Magnetization curves of an Ising model on the triangular lattice, with J₁, J₂, J₃ and J₄

The infinite triangular lattice consists of the integer points (x, y), with metric R² = x² + xy + y². Each site has a spin σ = ±1, and H = Σ J σᵢσⱼ, counting each pair once, with couplings labelled by symmetry class.

class | R² | example | pairs per site
1 | 1 | (0,0) to (1,0) | 3
2 | 3 | (0,0) to (1,1) | 3
3 | 4 | (0,0) to (2,0) | 3
4 | 7 | (0,0) to (2,1) | 6

Bound the least energy per site E₀ at each magnetization M from 0 to 1, for (J₁, J₂, J₃, J₄) = (20, 11, −2, 8), (20, 2, 3, −1), (8, 3, 2, 1) and (20, 7, 4, 3).

With spatial averages M = ⟨σ⟩ and C = ⟨σᵢσⱼ⟩, the energy per site is E = 3J₁C₁ + 3J₂C₂ + 3J₃C₃ + 6J₄C₄. An inequality that holds in every state of a small cluster can be averaged over all the cluster's symmetry images. That makes it a linear constraint on these moments in any configuration, periodic or not. Below, a, b, c, … are the values on a cluster's sites, in order, and brackets give the classes of their pairs. Coexisting domains of two structures attain the chord between their points (M, E). Kanamori's method proves a chord to be E₀ by writing E minus the chord as a sum of nonnegative terms.

For (20, 11, −2, 8), E = 60C₁ + 33C₂ − 6C₃ + 48C₄. A search of periodic cells suggests these structures, with moments (M, C₁, C₂, C₃, C₄):
I: σ = −1 only where y ≡ 0 mod 2 (2-site cell); (0, −1/3, −1/3, 1, −1/3); E = −53
II: σ = −1 only at (0,0), with periods (2,0), (0,2) (4-site 2×2 cell); (1/2, 0, 0, 1, 0); E = −6
III: σ = +1 everywhere; (1, 1, 1, 1, 1); E = 135

On the 4-site cluster a (1,0), b (2,0), c (−1,1), d (0,3) [ab in class 1; ac in 2; ad, bc, bd, cd in 4], ⟨(a+b+c+d−1)²⟩ = 5 − 8M + 2C₁ + 2C₂ + 8C₄ ≥ 1, as the sum is odd, so L₁ = 2 − 4M + C₁ + C₂ + 4C₄ ≥ 0.
On the centred triangle a (1,−1), b (−1,0), c (0,0), d (0,1) [ac, bc, cd in 1; ab, ad, bd in 2], ⟨(a+b+c+d−1)²⟩ = 5 − 8M + 6C₁ + 6C₂ ≥ 1, so L₂ = 2 − 4M + 3C₁ + 3C₂ ≥ 0.
On the rhombus a (0,0), b (1,0), c (0,1), d (1,1) [ab, ac, bc, bd, cd in 1; ad in 2], ⟨(a+b+c+d−1)²⟩ = 5 − 8M + 10C₁ + 2C₂ ≥ 1, so L₃ = 2 − 4M + 5C₁ + C₂ ≥ 0.
Chord I–II is exact, as E − (94M − 53) = 12L₁ + (19/4)L₂ + (27/4)L₃ + 6(1 − C₃) ≥ 0.
On (0,0), (2,1) [in class 4], L₄ = ⟨(1−a)(1−b)⟩ = 1 − 2M + C₄ ≥ 0.
On (0,0), (1,1) [in class 2], L₅ = ⟨(1−a)(1−b)⟩ = 1 − 2M + C₂ ≥ 0.
On (0,0), (1,0) [in class 1], L₆ = ⟨(1−a)(1−b)⟩ = 1 − 2M + C₁ ≥ 0.
Chord II–III is exact, as E − (282M − 147) = 48L₄ + 33L₅ + 60L₆ + 6(1 − C₃) ≥ 0.

So in a field, with energy E − hM, M = 0 for 0 < h < 94, M = 1/2 for 94 < h < 282 and M = 1 for h > 282. A linear program at fixed M also bounds E₀, starting from the range that the one-site moment leaves each term alone (Fréchet's inequalities). The table gives its bound at the M of I and II as larger clusters are admitted, and the worst gap there, relative to the 53 by which I beats a random arrangement with the same M, which has E = 0.

M | 0 | 1/2 | gap
each term alone (Fréchet) | −147 | −6 | 177%
plus L on ≤ 4 sites | −53 | −6 | 0

For (20, 2, 3, −1), E = 60C₁ + 6C₂ + 9C₃ − 6C₄. The candidates are:
IV: σ = −1 only where x − y ≡ 0, 1 mod 4 (4-site cell); (0, −1/3, 1/3, −1/3, 1/3); E = −23
V: σ = −1 only where x − y ≡ 0 mod 3 (3-site √3×√3 cell); (1/3, −1/3, 1, −1/3, −1/3); E = −15
VI: σ = −1 only where x − y ≡ 0 mod 5 (5-site cell); (3/5, 1/5, 7/15, 1/5, 7/15); E = 69/5
VII: σ = −1 only where 2x − y ≡ 0 mod 7 (7-site √7×√7 cell); (5/7, 3/7, 3/7, 3/7, 5/7); E = 195/7
III: M = 1, E = 69

On (0,0), (1,0), (0,1) [all pairs in class 1], (a+b+c)² ≥ 1 gives L₇ = 1 + 3C₁ ≥ 0.
On a (−1,−1), b (0,0), c (1,0), d (0,1) [bc, bd, cd in 1; ab in 2; ac, ad in 4], ⟨(b+c+d−a−1)²⟩ = 5 − 4M + 6C₁ − 2C₂ − 4C₄ ≥ 1, so L₈ = 2 − 2M + 3C₁ − C₂ − 2C₄ ≥ 0.
On a (0,0), b (1,0), c (2,0), d (0,1), e (1,1), f (0,2) [ab, ad, bc, bd, be, ce, de, df, ef in 1; ae, bf, cd in 2; ac, af, cf in 3], ⟨(a+b+c+d+e+f−1)²⟩ = 7 − 12M + 18C₁ + 6C₂ + 6C₃ ≥ 1, so L₉ = 1 − 2M + 3C₁ + C₂ + C₃ ≥ 0.
Chord IV–V is exact, as E − (24M − 23) = 8L₇ + 3L₈ + 9L₉ ≥ 0.
On the sites of L₉, ⟨(a+b+c+d+e+f−3)²⟩ = 15 − 36M + 18C₁ + 6C₂ + 6C₃ ≥ 1, so L₁₀ = 7 − 18M + 9C₁ + 3C₂ + 3C₃ ≥ 0.
Chord V–VI is exact, as E − (108M − 51) = 24L₆ + 3L₈ + 3L₁₀ ≥ 0.
On (0,0), (2,0) [in class 3], L₁₁ = ⟨(1−a)(1−b)⟩ = 1 − 2M + C₃ ≥ 0.
On the centred hexagon a (1,0), b (2,0), c (0,1), d (1,1), e (2,1), f (0,2), g (1,2) [ab, ac, ad, bd, be, cd, cf, de, df, dg, eg, fg in 1; ae, af, bc, bg, cg, ef in 2; ag, bf, ce in 3], ⟨(a+b+c+d+e+f+g−4)²⟩ = 23 − 56M + 24C₁ + 12C₂ + 6C₃ ≥ 1, so L₁₂ = 11 − 28M + 12C₁ + 6C₂ + 3C₃ ≥ 0.
Chord VI–VII is exact, as E − (123M − 60) = 33L₆ + 3L₈ + (9/2)L₁₁ + (3/2)L₁₂ ≥ 0.
Chord VII–III is exact, as E − (144M − 75) = 9L₅ + 51L₆ + 3L₈ + 9L₁₁ ≥ 0.
So M = 0 for 0 < h < 24, M = 1/3 for 24 < h < 108, M = 3/5 for 108 < h < 123, M = 5/7 for 123 < h < 144 and M = 1 for h > 144. At M = 0 the linear program's bound, with Fréchet's inequalities always kept, drops from −23 to −147/5 without L₇, −29 without L₈ and −35 without L₉. No other single L matters there.

For (8, 3, 2, 1), E = 24C₁ + 9C₂ + 6C₃ + 6C₄. The candidates are:
I: M = 0, E = −7
VIII: σ = −1 only at (0,0), (2,0), (1,1), (2,2), with periods (3,0), (0,3) (9-site 3×3 cell); (1/9, −1/3, 5/9, −1/3, −1/3); E = −7
V: M = 1/3, E = −3
IX: σ = −1 only at (0,0), (1,1), with periods (3,0), (0,3) (9-site 3×3 cell); (5/9, 1/9, 5/9, 1/9, 1/9); E = 9
X: σ = −1 only at (0,0), with periods (3,0), (0,3) (9-site 3×3 cell); (7/9, 5/9, 5/9, 5/9, 5/9); E = 25
III: M = 1, E = 45

On a (2,−1), b (0,0), c (1,0), d (2,0), e (−1,1), f (0,1), g (1,1), k (0,2), l (1,2) [ac, ad, bc, be, bf, cd, cf, cg, dg, ef, fg, fk, gk, gl, kl in 1; ab, ag, bg, ce, ck, df, dl, ek, fl in 2; af, bd, bk, cl, dk, eg in 3; ae, ak, al, bl, de, el in 4], ⟨(a+b+c+d+e+f+g+k+l)²⟩ = 9 + 30C₁ + 18C₂ + 12C₃ + 12C₄ ≥ 1, so L₁₃ = 4 + 15C₁ + 9C₂ + 6C₃ + 6C₄ ≥ 0.
Chord I–VIII is exact, as E + 7 = 3L₇ + L₁₃ ≥ 0.
On a (2,0), b (3,0), c (0,1), d (1,1), e (0,2), f (1,3) [ab, ad, cd, ce, de in 1; ac, bd, ef in 2; ae, df in 3; af, bc, be, bf, cf in 4], ⟨(a+b+c+d+e+f−1)²⟩ = 7 − 12M + 10C₁ + 6C₂ + 4C₃ + 10C₄ ≥ 1, so L₁₄ = 3 − 6M + 5C₁ + 3C₂ + 2C₃ + 5C₄ ≥ 0.
On a (0,0), b (1,0), c (2,0), d (0,1), e (1,1), f (2,1) [ab, ad, bc, bd, be, ce, cf, de, ef in 1; ae, bf, cd in 2; ac, df in 3; af in 4], ⟨(a+b+c+d+e+f−1)²⟩ = 7 − 12M + 18C₁ + 6C₂ + 4C₃ + 2C₄ ≥ 1, so L₁₅ = 3 − 6M + 9C₁ + 3C₂ + 2C₃ + C₄ ≥ 0.
Chord VIII–V is exact, as E − (18M − 9) = (3/4)L₁₄ + (9/4)L₁₅ ≥ 0.
On the sites of L₁₄, ⟨(a+b+c+d+e+f−3)²⟩ = 15 − 36M + 10C₁ + 6C₂ + 4C₃ + 10C₄ ≥ 1, so L₁₆ = 7 − 18M + 5C₁ + 3C₂ + 2C₃ + 5C₄ ≥ 0.
On the sites of L₁₅, ⟨(a+b+c+d+e+f−3)²⟩ = 15 − 36M + 18C₁ + 6C₂ + 4C₃ + 2C₄ ≥ 1, so L₁₇ = 7 − 18M + 9C₁ + 3C₂ + 2C₃ + C₄ ≥ 0.
Chord V–IX is exact, as E − (54M − 21) = (3/4)L₁₆ + (9/4)L₁₇ ≥ 0.
On the sites of L₁₃, ⟨(a+b+c+d+e+f+g+k+l−6)²⟩ = 45 − 108M + 30C₁ + 18C₂ + 12C₃ + 12C₄ ≥ 1, so L₁₈ = 22 − 54M + 15C₁ + 9C₂ + 6C₃ + 6C₄ ≥ 0.
Chord IX–X is exact, as E − (72M − 31) = 9L₆ + L₁₈ ≥ 0.
Chord X–III is exact, as E − (90M − 45) = 6L₄ + 9L₅ + 24L₆ + 6L₁₁ ≥ 0.
So M = 1/9 for 0 < h < 18, M = 1/3 for 18 < h < 54, M = 5/9 for 54 < h < 72, M = 7/9 for 72 < h < 90 and M = 1 for h > 90.

For (20, 7, 4, 3), E = 60C₁ + 21C₂ + 12C₃ + 18C₄. The candidates are:
I: M = 0, E = −21
VIII: M = 1/9, E = −55/3
V: M = 1/3, E = −9
II: M = 1/2, E = 12
XI: σ = −1 only at (0,0), (0,2), with periods (2,2), (−2,4) (12-site 2√3×2√3 cell); (2/3, 1/3, 1/3, 2/3, 1/3); E = 41
X: M = 7/9, E = 185/3
III: M = 1, E = 111

On (3,0), (0,1), (1,3) [all pairs in class 4], (a+b+c)² ≥ 1 gives L₁₉ = 1 + 3C₄ ≥ 0.
On a (2,−1), b (−1,0), c (0,0), d (1,0), e (−1,1), f (0,1), g (1,1), k (0,2) [ad, bc, be, cd, ce, cf, df, dg, ef, fg, fk, gk in 1; ac, ag, bf, cg, de, dk, ek in 2; af, bd, ck, eg in 3; ab, ae, ak, bg, bk in 4], ⟨(a+b+c+d+e+f+g+k−1)²⟩ = 9 − 16M + 24C₁ + 14C₂ + 8C₃ + 10C₄ ≥ 1, so L₂₀ = 4 − 8M + 12C₁ + 7C₂ + 4C₃ + 5C₄ ≥ 0.
Chord I–VIII is exact, as E − (24M − 21) = 8L₇ + L₁₉ + 3L₂₀ ≥ 0.
On a (1,−1), b (0,0), c (1,0), d (2,0), e (3,0), f (0,1), g (1,1), k (2,1), l (0,2), add these lines, whose means follow the arrows:
  −(a + b + d + e + k + l) − 2(c + f + g) → −12M
  2(cf + cg + fg) + ab + ac + bc + bf + cd + de + dg + dk + ek + fl + gk + gl → 18C₁
  af + bg + ck + cl + df + eg → 6C₂
  ag + ce + fk → 3C₃
  ae + ak + al + bk + ef + el → 6C₄
Over 2⁹ states the least sum is −7, so L₂₁ = 7 − 12M + 18C₁ + 6C₂ + 3C₃ + 6C₄ ≥ 0.
Chord VIII–V is exact, as E − (42M − 23) = (3/4)L₁₄ + (9/4)L₁₅ + 2L₂₁ ≥ 0.
Chord V–II is exact, as E − (126M − 51) = 3L₃ + 3L₆ + 3L₁₆ + 3L₁₇ ≥ 0.
On the sites of L₂₀, ⟨(a+b+c+d+e+f+g+k−5)²⟩ = 33 − 80M + 24C₁ + 14C₂ + 8C₃ + 10C₄ ≥ 1, so L₂₂ = 16 − 40M + 12C₁ + 7C₂ + 4C₃ + 5C₄ ≥ 0.
Chord II–XI is exact, as E − (174M − 75) = 3L₄ + 24L₆ + 3L₂₂ ≥ 0.
Chord XI–X is exact, as E − (186M − 83) = 6L₄ + 3L₅ + 30L₆ + 2L₁₈ ≥ 0.
Chord X–III is exact, as E − (222M − 111) = 18L₄ + 21L₅ + 60L₆ + 12L₁₁ ≥ 0.
So M = 0 for 0 < h < 24, M = 1/9 for 24 < h < 42, M = 1/3 for 42 < h < 126, M = 1/2 for 126 < h < 174, M = 2/3 for 174 < h < 186, M = 7/9 for 186 < h < 222 and M = 1 for h > 222.

The searches whose results were kept took 0.4 s, with candidate clusters and inequalities already listed.